An electron and a repulsive charge in a hard sphere with a magnetic field

In atomic units and without spin, H = ½(p + A)² + 1/r, with A = 2(−y, x, 0), in the continuum ball r < 2, with ψ = 0 at its wall. Enclose E, the lowest level with L_z = 0 and odd parity in z. Levels are counted within that sector.

Bounds are rounded outwards (lower ones and floors down, upper ones up). Gaps come from the printed numbers.

Split off U = 2(x² + y²), which is at least 0 in the ball. The rest, including 2L_z, separates, and local energies bound its first levels:
level | orbital | at least
1 | 2p | 3.430
2 | 4f | 6.858
3 | 3p | 8.619

Try f = r(2 − r)Y(1, 0), where Y(ℓ, m) are normalized spherical harmonics with Condon–Shortley signs.
  (x² + y²)Y(1, 0) = r²[(2/5)Y(1, 0) − (2√21/35)Y(3, 0)], and ⟨r²⟩ = 5/3.
With ⟨½p²⟩ = 21/8 and ⟨1/r⟩ = 7/8, E ≤ 2.625 + 0.875 + 4/3 ≤ 4.834, and the variance is 3.742. Temple's bound E ≥ ⟨H⟩ − variance/(ρ − ⟨H⟩) needs a floor ρ under level 2 but above ⟨H⟩, and 6.858 is one.

To raise it, replace U by sU, so that every level rises with s. A floor ρ for one level then stays valid at larger s. There, each negative root of (H − ρ)v = μ(H − ρ)²v in a basis gives a floor ρ + 1/μ for one of the levels below (Lehmann). With 56 polynomials, and each s chosen beforehand from their Ritz values:
s | floor used | new floors, from level 1 | seconds, given the matrices
1 | 8.619 for level 3 | 4.462, 8.427 | 0.002
With ρ = 8.427 as the floor for level 2, the single function f gives about 4.8333 − 3.742/3.594, so E ≥ 3.7. Four orthogonal functions, each normalized, do better:
function | row of H | row of H² | coefficient
r(2 − r)Y(1, 0) | 4.8333, 1.0070, −0.9648, 0 | 27.103, 23.060, −15.235, −5.069 | 30
r(2 − r)(r − 5/4)Y(1, 0) | 1.0070, 10.5655, −0.7474, −0.7180 | 23.060, 149.820, −19.683, −28.065 | −6
r³(2 − r)Y(3, 0) | −0.9648, −0.7474, 9.8189, 3.4032 | −15.235, −19.683, 126.805, 165.111 | 4
r³(2 − r)(r − 3/2)Y(3, 0) | 0, −0.7180, 3.4032, 19.5597 | −5.069, −28.065, 165.111, 655.258 | −1
That mixture has ⟨H⟩ ≈ 4312.9517/953 ≈ 4.5257, ⟨H²⟩ ≈ 20103.614/953 ≈ 21.095 and variance 0.613, so 4.36 ≤ E ≤ 4.53.

Lehmann's lower bound is Temple's for the best mixture. Here it and Ritz's upper bound use polynomials in r, x, y and z that vanish at the wall, and Δ ≈ 3.97 is the distance to level 2.
degree | functions | Lehmann from 6.858 | Lehmann from 8.427 | Ritz | gap/Δ | seconds, given the matrices
2 | 1 | 2.9 | 3.7 | 4.9 | 0.30 | 0.003
3 | 2 | 4.13 | 4.35 | 4.67 | 0.081 | 0.003
4 | 4 | 4.29 | 4.408 | 4.505 | 0.024 | 0.003
5 | 6 | 4.447 | 4.4607 | 4.4669 | 0.0016 | 0.005
6 | 9 | 4.451 | 4.4607 | 4.4636 | 7.3e-4 | 0.005
8 | 16 | 4.46192 | 4.462123 | 4.462158 | 8.8e-6 | 0.008
10 | 25 | 4.4621403 | 4.46214108 | 4.46214189 | 2.0e-7 | 0.007

The best function has ⟨x² + y²⟩ ≈ 0.429 (f has 0.667), and its largest weights are 0.9603 on Y(1, 0), 0.0392 on Y(3, 0), 4.9e-4 on Y(5, 0) and 2.8e-6 on Y(7, 0) (uncertified).

Scaling the applied field:
factor | steps in s | level 2's floor before | after | lower | upper
0.1 | 0 | 6.858 | 6.858 | 3.44300 | 3.44301
0.3 | 0 | 6.858 | 6.858 | 3.54164 | 3.54165
0.7 | 1 | 6.858 | 7.729 | 3.98586 | 3.98587
1 | 1 | 6.858 | 8.427 | 4.46214 | 4.46215
1.3 | 1 | 6.858 | 9.084 | 5.00030 | 5.00032